Spin conditions in density-matrix bounds: HNCHS with its H1–N–C–S dihedral at 60°, (5e, 4o)

The model geometry is planar Cs, with these bond lengths in Å: C–N 1.27; C–S 1.74; N–H1 1.02; C–H2 1.10. Angles: S–C–N 125°, H2–C–N 119°, H1–N–C 114°. Dihedral: S–C–N–H1 0°. From there the two halves turn rigidly about C–N, until the dihedral H1–N–C–S is 60°. H is the Coulomb Hamiltonian of 5 electrons in the 4 natural orbitals of a doublet CASSCF/cc-pVDZ solution, with 13 inner orbitals kept full. This finite model is defined by its integrals in double precision, and its lower bounds say nothing about the continuum.

Orbitals (main atomic weights):
1: on N; N 2p 68%, N 2s 14%
2: π(C–N, C–S); S 3p 38%, C 2p 36%
3: nonbonding; N 2p 57%, S 3p 40%
4: π*(C–N, C–S); C 2p 54%, S 3p 22%

The determinant Φ with occupations |2210⟩ and unpaired spins up lies at −490.9122 hartree. E is H's lowest doublet eigenvalue, in millihartree (mEh) from there, and −E will be called the correlation energy. How much does each way of imposing the spin tighten the lower bound, and can the bounds order the doublet and the quartet of this H?

Energy bounds are rounded outwards (lower ones down, upper ones up). The gaps and percentages that follow come from the printed numbers, and are rounded up where marked ≤.

⟨H⟩ is linear in the one- and two-electron density matrices (the moments), so its minimum under conditions that every state obeys is a lower bound, here certified in interval arithmetic. The minimizing moments are called the optimum. With annihilators a, occupations n = a†a and their total N, ⟨B†B⟩ ≥ 0 for any linear combination B of monomials aa (D), a†a† (Q) or a†a (G). For aaa (T1) or a†aa (T2), the three-electron terms cancel in ⟨B†B + BB†⟩ ≥ 0. T2′ is ⟨B†B + CC†⟩ ≥ 0, where C is of type a†aa and B adds single annihilators to it.

Full CI (20 doublet functions) gives a state Ψ with the leading weights |2210⟩ 0.898, |2111⟩ 0.064, |2012⟩ 0.024, |1121⟩ 0.0067, |0212⟩ 0.0015, |1112⟩ 0.0015 and occupations 1.986, 1.878, 1.007, 0.130. Ψ proves E ≤ −50.154 and is numerically exact, so a lower bound's gap to that is its own slack. The lowest quartet (led by |2111⟩ 0.859, |1211⟩ 0.124) is at most 94.186.

With only ⟨X(N − 5)⟩ = 0, for X = 1 or a†a, every spin is admitted. ⟨X(S_z − 1/2)⟩ = 0 admits every S ≥ 1/2. ⟨S²⟩ = 3/4 can also be put on spin-averaged moments. One can also fix ⟨S²⟩ together with any S_z of the doublet. In the top component, S_z = 1/2, which is Ψ's and has 3 ↑ and 2 ↓ electrons, ⟨S₋S₊⟩ = 3/4 − 1/2×3/2 = 0, so ⟨XS₊⟩ = 0 as well.

Lower bounds on E, with gaps over the correlation energy:
imposed | moments | DQG | DQG+T1 | DQG+T1+T2′ | seconds | ⟨S²⟩ at DQG
no spin | 86 | −54.03 (7.7%) | −50.835 (1.4%) | −50.155 (≤ 0.0020%) | 0.02/0.02/0.08 | 0.63
S², averaged | 86 | −52.42 (4.5%) | −50.746 (1.2%) | −50.155 (≤ 0.0020%) | 0.01/0.02/0.08 | 0.75
S_z = 1/2 alone | 198 | −50.239 (0.17%) | −50.155 (≤ 0.0020%) | −50.155 (≤ 0.0020%) | 0.04/0.04/0.2 | 0.75
S², S_z = 1/2, S₊ | 198 | −50.231 (0.15%) | −50.155 (≤ 0.0020%) | −50.155 (≤ 0.0020%) | 0.04/0.05/0.2 | 0.75

The top component closes 97% of the averaged DQG gap.

Even in the top component, the DQG optimum violates T1, for example on orbitals 1 [on N], 2 [π(C–N, C–S)], 3 [nonbonding] and 4 [π*(C–N, C–S)]. Take B₁ = a₄↓a₄↑a₃↓, B₂ = a₄↓a₃↑a₂↓, B₃ = a₄↓a₂↓a₁↑ and B₄ = a₄↓a₂↓a₂↑ (braces are anticommutators).
rounded mean of | Ψ | DQG
{B₁†, B₁} = n₃↓n₄↑n₄↓ + (1−n₃↓)(1−n₄↑)(1−n₄↓) = 1 − n₃↓ − n₄↑ − n₄↓ + n₃↓n₄↑ + n₃↓n₄↓ + n₄↑n₄↓ | 0.89893 | 0.89895
{B₂†, B₂} = n₂↓n₃↑n₄↓ + (1−n₂↓)(1−n₃↑)(1−n₄↓) | 0.04435 | 0.04400
{B₃†, B₃} = n₁↑n₂↓n₄↓ + (1−n₁↑)(1−n₂↓)(1−n₄↓) | 0.00570 | 0.00580
{B₄†, B₄} = n₂↑n₂↓n₄↓ + (1−n₂↑)(1−n₂↓)(1−n₄↓) | 0.00315 | 0.00319
{B₁†, B₂} = [n₄↓ + (1−n₄↓)]a†₃↓a†₄↑a₃↑a₂↓ = a†₃↓a†₄↑a₃↑a₂↓ | 0.19581 | 0.19530
{B₁†, B₃} = [n₄↓ + (1−n₄↓)]a†₃↓a†₄↑a₂↓a₁↑ = a†₃↓a†₄↑a₂↓a₁↑ | 0.06333 | 0.06442
{B₁†, B₄} = [n₄↓ + (1−n₄↓)]a†₃↓a†₄↑a₂↓a₂↑ = a†₃↓a†₄↑a₂↓a₂↑ | −0.02281 | −0.02288
{B₂†, B₃} = −[n₂↓n₄↓ − (1−n₂↓)(1−n₄↓)]a†₃↑a₁↑ = (1 − n₂↓ − n₄↓)a†₃↑a₁↑ | 0.01254 | 0.01262
{B₂†, B₄} = −[n₂↓n₄↓ − (1−n₂↓)(1−n₄↓)]a†₃↑a₂↑ = (1 − n₂↓ − n₄↓)a†₃↑a₂↑ | −0.00542 | −0.00546
{B₃†, B₄} = [n₂↓n₄↓ − (1−n₂↓)(1−n₄↓)]a†₁↑a₂↑ = −(1 − n₂↓ − n₄↓)a†₁↑a₂↑ | −0.00213 | −0.00224
For B = 2B₁ − 7B₂ − 8B₃ − 3B₄, the last column gives ⟨B†B + BB†⟩ = 4×0.89895 + 49×0.04400 + 64×0.00580 + 9×0.00319 − 28×0.19530 − 32×0.06442 + 12×0.02288 + 112×0.01262 − 42×0.00546 − 48×0.00224 = −0.02697, against 0.00110 in Ψ. Alone, this 4×4 block gives E ≥ −50.220, closing 14% of the gap.

With averaged moments, the DQG optimum violates T1, for example on orbitals 1 [on N], 2 [π(C–N, C–S)], 3 [nonbonding] and 4 [π*(C–N, C–S)]. Take B₁ = a₄↑a₃↓a₁↑, B₂ = a₄↑a₃↓a₃↑ and B₃ = a₄↑a₂↓a₂↑.
rounded mean of | averaged Ψ | DQG
{B₁†, B₁} = n₁↑n₃↓n₄↑ + (1−n₁↑)(1−n₃↓)(1−n₄↑) = 1 − n₁↑ − n₃↓ − n₄↑ + n₁↑n₃↓ + n₁↑n₄↑ + n₃↓n₄↑ | 0.0406 | 0.0363
{B₂†, B₂} = n₃↑n₃↓n₄↑ + (1−n₃↑)(1−n₃↓)(1−n₄↑) | 0.0040 | 0.0038
{B₃†, B₃} = n₂↑n₂↓n₄↑ + (1−n₂↑)(1−n₂↓)(1−n₄↑) | 0.0032 | 0.0030
{B₁†, B₂} = [n₃↓n₄↑ − (1−n₃↓)(1−n₄↑)]a†₁↑a₃↑ = −(1 − n₃↓ − n₄↑)a†₁↑a₃↑ | 0.0100 | 0.0116
{B₁†, B₃} = [n₄↑ + (1−n₄↑)]a†₁↑a†₃↓a₂↓a₂↑ = a†₁↑a†₃↓a₂↓a₂↑ | −0.0027 | −0.0047
{B₂†, B₃} = [n₄↑ + (1−n₄↑)]a†₃↑a†₃↓a₂↓a₂↑ = a†₃↑a†₃↓a₂↓a₂↑ | −0.0004 | 0.0014
For B = B₁ − 2B₂ + B₃, the last column gives ⟨B†B + BB†⟩ = 0.0363 + 4×0.0038 + 0.0030 − 4×0.0116 − 2×0.0047 − 4×0.0014 = −0.0069, against 0.0160 in the averaged Ψ.

With averaged moments, the DQG optimum violates T2, for example on orbitals 1 [on N], 2 [π(C–N, C–S)], 3 [nonbonding] and 4 [π*(C–N, C–S)]. Take B₁ = a†₂↓a₄↑a₃↑, B₂ = a†₄↓a₄↑a₁↑ and B₃ = a†₄↓a₄↑a₃↑.
rounded mean of | averaged Ψ | DQG
{B₁†, B₁} = (1−n₂↓)n₃↑n₄↑ + n₂↓(1−n₃↑)(1−n₄↑) = n₂↓ − n₂↓n₃↑ − n₂↓n₄↑ + n₃↑n₄↑ | 0.4645 | 0.4660
{B₂†, B₂} = n₁↑n₄↑(1−n₄↓) + (1−n₁↑)(1−n₄↑)n₄↓ | 0.0336 | 0.0226
{B₃†, B₃} = n₃↑n₄↑(1−n₄↓) + (1−n₃↑)(1−n₄↑)n₄↓ | 0.0145 | 0.0076
{B₁†, B₂} = −[n₄↑ + (1−n₄↑)]a†₃↑a†₄↓a₂↓a₁↑ = −a†₃↑a†₄↓a₂↓a₁↑ | 0.0139 | 0.0129
{B₁†, B₃} = −[n₃↑n₄↑ − (1−n₃↑)(1−n₄↑)]a†₄↓a₂↓ = (1 − n₃↑ − n₄↑)a†₄↓a₂↓ | −0.0564 | −0.0512
{B₂†, B₃} = [n₄↑(1−n₄↓) − (1−n₄↑)n₄↓]a†₁↑a₃↑ = (n₄↑ − n₄↓)a†₁↑a₃↑ | 0.0074 | 0.0076
For B = B₁ − 3B₂ + 7B₃, the last column gives ⟨B†B + BB†⟩ = 0.4660 + 9×0.0226 + 49×0.0076 − 6×0.0129 − 14×0.0512 − 42×0.0076 = −0.0716, against 0.2936 in the averaged Ψ.

The quartet is bounded with averaged moments and ⟨S²⟩ = 15/4. With the top component's bounds and the two trial energies, that encloses its height above the doublet.
conditions | quartet ≥ | at least | at most
DQG | 94.185 | 94.185 − (−50.154) = 144.339 | 94.186 − (−50.231) = 144.417
DQG+T1 | 94.185 | 94.185 − (−50.154) = 144.339 | 94.186 − (−50.155) = 144.341
DQG+T1+T2′ | 94.185 | 94.185 − (−50.154) = 144.339 | 94.186 − (−50.155) = 144.341
DQG proves that the doublet is the lower of the two in these orbitals, and the last rung pins the splitting to a width of 0.002, or 0.0014% of the trial energies' difference.